Rotational levels of ²⁴Mg¹²¹Sb up to J = 80

For the ⁴Σ⁻ state of ²⁴Mg¹²¹Sb, with electron spin ignored, let ρ = r/(2.896 Å) > 0 be the scaled bond length and z = 1 − 1/ρ. At rotational quantum number J, in cm⁻¹,

H_J = 0.1004(−d²/dρ² + J(J + 1)/ρ²) + V, V = 92900z² − 178000z³ − 185000z⁴ − 279000z⁵ + 4700000z⁶.

The constant B = 0.1004 belongs to the reduced mass 20.015 u. V was fitted to B3LYP/def2-TZVPP energies from 2.58 to 3.48 Å (rms error 1 cm⁻¹ about its unrounded minimum) and made to keep a single well outside that range; the rounded numbers define H_J.

Bound the lowest eigenvalue E(J) for J ≤ 80, and the rotational constant B₀ = 0.1004⟨1/ρ²⟩ of the J = 0 state. All claims are about this model, not about experiment.

Bounds, including the coefficients of linear ones, the range of B₀'s percentage change and any figure marked "at least", are rounded outwards (lower ones down, upper ones up). Gaps and percentages come from the printed numbers.

By Sturm's theorem V ≥ 50850(z − 0.00042)² − 0.02 for all z < 1. The right side is Kratzer's potential, 50850/ρ² − 101657.3/ρ + 50807.27. Its 1/ρ² term joins the centrifugal one, leaving a Coulomb problem at any J. With g = 50850/0.1004 = 506474.104 and n = ½ + √(g + (J + ½)²),

E(J) ≥ 50850·0.99958²·(1 − g/n²) − 0.02.

At J = 0, n = 712.170116 and E ≥ 71.3; at J = 80, n = 716.708317 and E ≥ 711.8. The curve 50800(z − 0.0003)² − 1, also under V and with its own g = 505976.096, gives a lower bound β on the next level when n is raised by 1.

Trial functions ρ^p exp(−bρ) have rational moments. For J = 0 take p = 956.45 and b = 954, so that (1912.9 − k)⟨zᵏ⁺¹⟩ = (4.9 − 2k)⟨zᵏ⟩ + k⟨zᵏ⁻¹⟩ and ⟨z⟩ = 0.00256, ⟨z²⟩ = 0.00052693, ⟨z³⟩ = 2.93×10⁻⁶, ⟨z⁴⟩ = 8.26×10⁻⁷, ⟨z⁵⟩ = 4.80×10⁻⁹ and ⟨z⁶⟩ = 2.15×10⁻⁹. The kinetic energy is 0.1004·954²/1911.9 = 47.793 and ⟨V⟩ = 48.951 − 0.521 − 0.153 − 0.001 + 0.010. The sum ε, rounded up below, is an upper bound, and with the variance σ² Temple's lower bound is ε − σ²/(β − ε).

J | Kratzer's bound | p | b | ε | σ² | β | Temple's bound
0 | 71.3 | 956.45 | 954 | 96.08 | 27.6 | 212.4 | 95.84
20 | 113.3 | 954.9 | 952 | 138.04 | 27.8 | 254.3 | 137.79
40 | 234.9 | 952.16 | 948 | 259.69 | 28.0 | 375.4 | 259.44
60 | 435.0 | 946.26 | 940 | 460.38 | 28.6 | 574.7 | 460.12
80 | 711.8 | 939.2 | 930 | 739.04 | 29.3 | 850.4 | 738.77

At J = 80 the gap between the bounds, relative to the rotational energy 642.9, is 4.2% with Kratzer's curve (200 ms) and 0.042% with Temple's (70 ms, given β). Mixing in the powers ρ^(p−2) to ρ^(p+2) gives [738.98020, 738.98065], or 7.0×10⁻⁵% (5 ms, given β, p and b), and with ρ^(p−4) to ρ^(p+4) the gap is 3.1×10⁻⁷% (8 ms). Those nine functions give 96.030766 ≤ E(0) ≤ 96.030767, 137.985287 ≤ E(20) ≤ 137.985288, 259.632838 ≤ E(40) ≤ 259.632840, 460.325553 ≤ E(60) ≤ 460.325555 and 738.980592 ≤ E(80) ≤ 738.980594.

H_J is linear in λ = J(J + 1), so E is a minimum of linear functions and concave in λ. It lies above the chord from λ = 0 to 6480, and below the line given by the J = 0 trial function, whose ⟨1/ρ²⟩ is 1908²/(1912.9·1911.9). For all 81 values of J at once,

96.03 + 0.09922λ ≤ E(J) ≤ 96.08 + 0.099939λ.

At J = 40 (λ = 1640) this reads 258.7508 ≤ E ≤ 259.97996. The chord loses 0.88 there, against 25 for Kratzer's curve.

B₀ is the slope at λ = 0, so it lies between the slopes of the chords on either side. The operator is just as well defined for the unphysical λ = ±¼. Thirteen functions give E ≥ 96.0057823079 at λ = −¼, E ≤ 96.0307667871 at 0 and E ≥ 96.0557512517 at ¼, so 0.099937858 ≤ B₀ ≤ 0.099937917. Zero-point motion thus changes the rotational constant of ²⁴Mg¹²¹Sb by −0.4604% to −0.4602%. Dunham's first-order estimate, with ω = 2√(0.1004·92900) and a₁ = −178000/92900 − 2, is B + 3B²(1 + a₁)/ω = 0.09994346, too high by at least 5.5×10⁻⁶.

Concavity also makes the rigid rotor E(0) + B₀λ an upper bound. Its certified excess, beside the usual centrifugal estimate (0.1004²/92900)λ², is:

J | excess | estimate
20 | [0.019378, 0.019406] | 0.019140
40 | [0.296013, 0.296113] | 0.29184
60 | [1.47777, 1.47800] | 1.4535
80 | [4.64749, 4.64788] | 4.5562

At J = 80 the estimate is too low by at least 0.091.

Gaps and ratios use the printed bounds unless stated. Intermediate decimals and uncertified values are each rounded from full precision.